A hexagon in the magnetic field B = 1.5

The vertices are (0, 0), (6, 3), (9, 6), (8, 7), (5, 6) and (4, 5). Bound the lowest eigenvalue λ₁ of the continuum (−i∇ − A)², with curl A = B and hard walls.

Bounds, including that on |A|, are rounded outwards (lower ones down, upper ones up). Percentages come from the printed bounds.

The flux is 1.5×19/2π = 4.54 quanta. Take A = B(0.3x − 0.6y + 0.9, 0.4x − 0.3y − 0.6).

corner | A/B | squared
(0, 0) | (0.9, −0.6) | 1.17
(6, 3) | (0.9, 0.9) | 1.62
(9, 6) | (0, 1.2) | 1.44
(8, 7) | (−0.9, 0.5) | 1.06
(5, 6) | (−1.2, −0.4) | 1.6
(4, 5) | (−0.9, −0.5) | 1.06

So |A| ≤ 1.28B, and by the triangle inequality no √λₙ moves faster than 1.28 per unit of B. If the bound so carried for level n exceeds Ritz value n − 1, Lehmann–Goerisch restores tight lower bounds below n. Each step thus spends at least one level. At B = 0, where Lehmann–Goerisch starts the chain from Liu's bound on a higher level, 1.6790 ≤ λ₁ ≤ 1.6791. Each row carries one bound to the next field, checks it against the Ritz value below it, and encloses λ₁ there.

at the old B | new B | carried bound | Ritz | λ₁
λ₂₅ ≥ 21.19 | 0.01 | (√21.19 − 0.0128)² ≥ 21.07 | λ₂₄ ≤ 20.68 | 1.679 to 1.680
λ₂₃ ≥ 20.24 | 0.02 | (√20.24 − 0.0128)² ≥ 20.12 | λ₂₂ ≤ 19.88 | 1.679 to 1.680
λ₂₂ ≥ 19.23 | 0.08 | (√19.23 − 0.0768)² ≥ 18.56 | λ₂₁ ≤ 18.11 | 1.680 to 1.681
λ₂₀ ≥ 17.79 | 0.09 | (√17.79 − 0.0128)² ≥ 17.68 | λ₁₉ ≤ 17.51 | 1.680 to 1.681
λ₁₉ ≥ 17.26 | 0.21 | (√17.26 − 0.1536)² ≥ 16.00 | λ₁₈ ≤ 15.76 | 1.687 to 1.688
λ₁₈ ≥ 15.60 | 0.22 | (√15.60 − 0.0128)² ≥ 15.49 | λ₁₇ ≤ 15.27 | 1.688 to 1.689
λ₁₆ ≥ 14.96 | 0.34 | (√14.96 − 0.1536)² ≥ 13.79 | λ₁₅ ≤ 13.64 | 1.700 to 1.701
λ₁₅ ≥ 13.54 | 0.38 | (√13.54 − 0.0512)² ≥ 13.16 | λ₁₄ ≤ 12.99 | 1.706 to 1.707
λ₁₄ ≥ 12.90 | 0.41 | (√12.90 − 0.0384)² ≥ 12.62 | λ₁₃ ≤ 12.39 | 1.710 to 1.711
λ₁₃ ≥ 12.30 | 0.48 | (√12.30 − 0.0896)² ≥ 11.67 | λ₁₂ ≤ 11.63 | 1.722 to 1.723
λ₁₂ ≥ 11.50 | 0.54 | (√11.50 − 0.0768)² ≥ 10.98 | λ₁₁ ≤ 10.91 | 1.733 to 1.734
λ₁₁ ≥ 10.83 | 0.65 | (√10.83 − 0.1408)² ≥ 9.923 | λ₁₀ ≤ 9.860 | 1.757 to 1.758
λ₁₀ ≥ 9.833 | 0.74 | (√9.833 − 0.1152)² ≥ 9.123 | λ₉ ≤ 9.017 | 1.781 to 1.782
λ₉ ≥ 8.988 | 0.85 | (√8.988 − 0.1408)² ≥ 8.163 | λ₈ ≤ 8.076 | 1.813 to 1.814
λ₈ ≥ 8.057 | 0.95 | (√8.057 − 0.128)² ≥ 7.346 | λ₇ ≤ 7.314 | 1.846 to 1.847
λ₇ ≥ 7.267 | 1.07 | (√7.267 − 0.1536)² ≥ 6.462 | λ₆ ≤ 6.412 | 1.890 to 1.891
λ₆ ≥ 6.382 | 1.15 | (√6.382 − 0.1024)² ≥ 5.875 | λ₅ ≤ 5.843 | 1.922 to 1.923
λ₅ ≥ 5.819 | 1.35 | (√5.819 − 0.256)² ≥ 4.649 | λ₄ ≤ 4.612 | 2.011 to 2.012
λ₄ ≥ 4.599 | 1.5 | (√4.599 − 0.192)² ≥ 3.812 | λ₃ ≤ 3.622 | 2.08654 to 2.08666

After 19 steps with 886 quintic functions (5.0 s), 2.08654 ≤ λ₁ ≤ 2.08666, a width of 0.029% of the magnetic shift, which is about 2.08666 − 1.6790 = 0.40766. Also 2.784 ≤ λ₂ ≤ 2.785 and 3.620 ≤ λ₃ ≤ 3.622. The Landau bound λ₁ ≥ B reaches 72% of λ₁, and the diamagnetic bound, which is the field-free 1.6790, reaches 80%. Uncertified, the field-free state has the position covariance C ≈ [0.7107, 0.3832; 0.3832, 0.5420], so its shift B² det C/tr C ≈ 0.428 in the best linear gauge is 1.05 times the true one.